Limits on short-range order in an alloy on the stretched diamond lattice

The infinite stretched diamond lattice has sites (0,0,0), (1,1,1), repeated with periods (2,2,0), (2,−2,0) and (2,0,2), with metric R² = x² + y² + 3z². A fraction θ of the sites hold solute atoms (n = 1), and the rest host atoms (n = 0). Each symmetry class of pairs has a mean P = ⟨nᵢnⱼ⟩ and a Warren–Cowley parameter α = (P − θ²)/(θ − θ²).

class | R² | example | pairs per site
1 | 5 | (0,0,0) to (1,1,1) | 2
2 | 8 | (0,0,0) to (2,2,0) | 2
3 | 13 | (0,0,0) to (−3,1,1) | 4
4 | 16 | (0,0,0) to (2,0,2), Δz = ±2 | 4

Bound α₄ from both sides, over all arrangements with (θ, α₁, α₂, α₃) = (1/4, 0.75, 0.8, 0.8), (1/4, 0.05, 0.8, −0.15) or (1/2, −0.1, 0.75, 0.05).

An inequality that holds in every state of a small cluster can be averaged over all the cluster's symmetry images. That makes it a linear constraint on the moments (θ, P₁, P₂, P₃, P₄) in any configuration, periodic or not. Below, a, b, c, … are the values on a cluster's sites, in order, and brackets give the classes of their pairs. Coexisting domains of periodic structures attain any weighted mean of their moments.

For (1/4, 0.75, 0.8, 0.8), P = (1 + 3α)/16.
Trivially P₁ ≥ 0, so α₁ ≥ −1/3. Let I be solute atoms only where 2x − y ≡ 0 mod 5 (10-site cell, space group I4₁/a), with moments (1/5, 0, 0, 1/10, 0). Let II be solute atoms only where x ≡ 0 mod 2 (2-site cell, space group I-4m2), with moments (1/2, 0, 1/2, 0, 1/2). The mixture (5/6) I + (1/6) II attains it.
On the pair a (0,0,0), b (1,1,1) [in class 1], L₁ = ⟨a(1−b)⟩ = θ − P₁ ≥ 0.
P₁ = θ − L₁ ≤ 1/4, so α₁ ≤ 1. Let III be the pure host, with moments (0, 0, 0, 0, 0). Let IV be the pure solute, with moments (1, 1, 1, 1, 1). The mixture (3/4) III + (1/4) IV attains it.

Now fix α₁ = 0.75, so that P₁ = 13/64.
On the triangle a (0,0,0), b (2,2,0), c (1,1,1) [ac, bc in class 1; ab in 2], the integer N = a+b−c has ⟨N⟩ = θ and ⟨N²⟩ = 3θ − 4P₁ + 2P₂, so N(N−1) ≥ 0 gives L₂ = θ − 2P₁ + P₂ ≥ 0.
P₂ = 2P₁ + L₂ − θ ≥ 5/32, so α₂ ≥ 1/2. Let V be solute atoms only where y ≡ 0, 3 mod 4 (4-site cell, space group P2/c), with moments (1/2, 1/4, 0, 1/4, 1/4). The mixture (21/32) III + (3/16) V + (5/32) IV attains it.
On (0,0,0), (2,2,0) [in class 2], L₃ = ⟨a(1−b)⟩ = θ − P₂ ≥ 0.
P₂ = θ − L₃ ≤ 1/4, so α₂ ≤ 1. Let VI be host atoms only where z ≡ 0 mod 3 (6-site cell, space group I4₁/amd), with moments (2/3, 1/3, 2/3, 1/3, 1/3). The mixture (45/64) III + (9/64) VI + (5/32) IV attains it.

Now fix α₂ = 0.8, so that P₁ = 13/64 and P₂ = 17/80.
On (0,0,0), (−2,2,0), (1,1,1) [ac in 1; ab in 2; bc in 3], (b+c−a)(b+c−a−1) ≥ 0 gives L₄ = θ − P₁ − P₂ + P₃ ≥ 0.
P₃ = P₁ + P₂ + L₄ − θ ≥ 53/320, so α₃ ≥ 11/20. Let VII be solute atoms only where z ≡ 0 mod 3 (6-site cell, space group I4₁/amd), with moments (1/3, 0, 1/3, 0, 0). Let VIII be solute atoms only where x + y − z ≡ 0, 1 mod 8 (4-site cell, space group C2/m), with moments (1/2, 3/8, 1/4, 1/8, 1/4). The mixture (99/160) III + (27/320) VII + (3/20) VIII + (47/320) IV attains it.
On (0,0,0), (2,2,0), (3,−1,1) [ab in 2; ac, bc in 3], (a+b−c)(a+b−c−1) ≥ 0 gives L₅ = θ + P₂ − 2P₃ ≥ 0.
P₃ = (θ + P₂ − L₅)/2 ≤ 37/160, so α₃ ≤ 9/10. Let IX be solute atoms only where y ≡ 0 mod 3 (6-site cell, space group Fddd), with moments (1/3, 0, 0, 1/6, 1/6). Let X be solute atoms only where x + y − z ≡ 0, 5 mod 8 (4-site cell, space group C2/m), with moments (1/2, 1/8, 1/4, 3/8, 1/4). The mixture (27/40) III + (9/160) IX + (3/40) X + (31/160) IV attains it.

Now fix α₃ = 0.8, so that P₁ = 13/64, P₂ = 17/80 and P₃ = 17/80.
On (0,0,0), (−3,1,1), (0,2,2) [ab, bc in 3; ac in 4], (a−b+c)(a−b+c−1) ≥ 0 gives L₆ = θ − 2P₃ + P₄ ≥ 0.
P₄ = 2P₃ + L₆ − θ ≥ 7/40, so α₄ ≥ 3/5. Let XI be solute atoms only where z ≡ 0, 3 mod 4 (4-site cell, space group Pmma), with moments (1/2, 1/4, 1/2, 1/4, 0). Let XII be solute atoms only where 3y + 2z ≡ 0, 1, 2, 6, 7, 11 mod 12 (12-site cell, space group P-1), with moments (1/2, 1/3, 1/3, 1/3, 1/6). The mixture (3/5) III + (3/32) I + (3/80) XI + (9/80) XII + (5/32) IV attains it.
On (2,−2,0), (0,0,0), (2,0,2) [ab in 2; ac, bc in 4], (a+b−c)(a+b−c−1) ≥ 0 gives L₇ = θ + P₂ − 2P₄ ≥ 0.
P₄ = (θ + P₂ − L₇)/2 ≤ 37/160, so α₄ ≤ 9/10. The mixture (27/40) III + (9/160) IX + (3/80) II + (3/80) V + (31/160) IV attains it. These bounds on α₄ span 23% of a lone pair's range, −1/3 to 1. They rule out α₄ = 0.

For (1/4, 0.05, 0.8, −0.15), P = (1 + 3α)/16, so P₁ = 23/320, P₂ = 17/80 and P₃ = 11/320.
Trivially P₄ ≥ 0, so α₄ ≥ −1/3. Let XIII be solute atoms only where x − y ≡ 0 mod 3 (6-site cell, space group Imma), with moments (1/3, 1/6, 1/6, 0, 0). The mixture (51/160) III + (51/160) VII + (9/40) XIII + (11/80) XI attains it.
On (0,0,0), (1,1,1), (−2,0,2) [ab in 1; bc in 3; ac in 4], (b+c−a)(b+c−a−1) ≥ 0 gives L₈ = θ − P₁ + P₃ − P₄ ≥ 0.
P₄ = θ − P₁ + P₃ − L₈ ≤ 17/80, so α₄ ≤ 4/5. The mixture (33/64) III + (51/160) II + (3/20) VIII + (1/64) IV attains it. These bounds on α₄ span 85% of a lone pair's range, −1/3 to 1.

For (1/2, −0.1, 0.75, 0.05), P = (1 + α)/4, so P₁ = 9/40, P₂ = 7/16 and P₃ = 21/80.
On a (0,0,0), b (2,2,0), c (1,1,1), d (2,0,2), e (0,2,2) [ac, bc, cd, ce in 1; ab, de in 2; ad, ae, bd, be in 4], N = a+b+c+d+e has ⟨N⟩ = 5θ and ⟨N²⟩ = 5θ + 8P₁ + 4P₂ + 8P₄, so (N−2)(N−3) ≥ 0 gives L₉ = 3 − 10θ + 4P₁ + 2P₂ + 4P₄ ≥ 0.
P₄ = (10θ + L₉ − 3 − 4P₁ − 2P₂)/4 ≥ 9/160, so α₄ ≥ −31/40. Let XIV be solute atoms only where 2x + z ≡ 0, 1 mod 5 (10-site cell, space group C2/c), with moments (2/5, 1/10, 1/5, 3/20, 1/20). Let XV be host atoms only at (0,2,−2), (0,0,0), (0,4,0), (1,1,1), (3,3,1), (1,−1,3), (3,1,3), (0,4,4), with periods (4,0,0), (2,6,0), (2,0,6) (18-site cell, space group Fdd2), with moments (5/9, 2/9, 1/3, 5/18, 1/4). The mixture (1/20) XIV + (3/25) X + (1/200) V + (147/200) XI + (9/100) XV attains it.
On the sites of L₈, (a+b−c)(a+b−c−1) ≥ 0 gives L₁₀ = θ + P₁ − P₃ − P₄ ≥ 0.
P₄ = θ + P₁ − P₃ − L₁₀ ≤ 37/80, so α₄ ≤ 17/20. The mixture (27/160) III + (3/20) IX + (33/80) II + (1/20) X + (7/32) IV attains it. These bounds on α₄ span 81% of a lone pair's range, −1 to 1.

The searches whose results were kept took 0.5 s, with candidate clusters and inequalities already listed.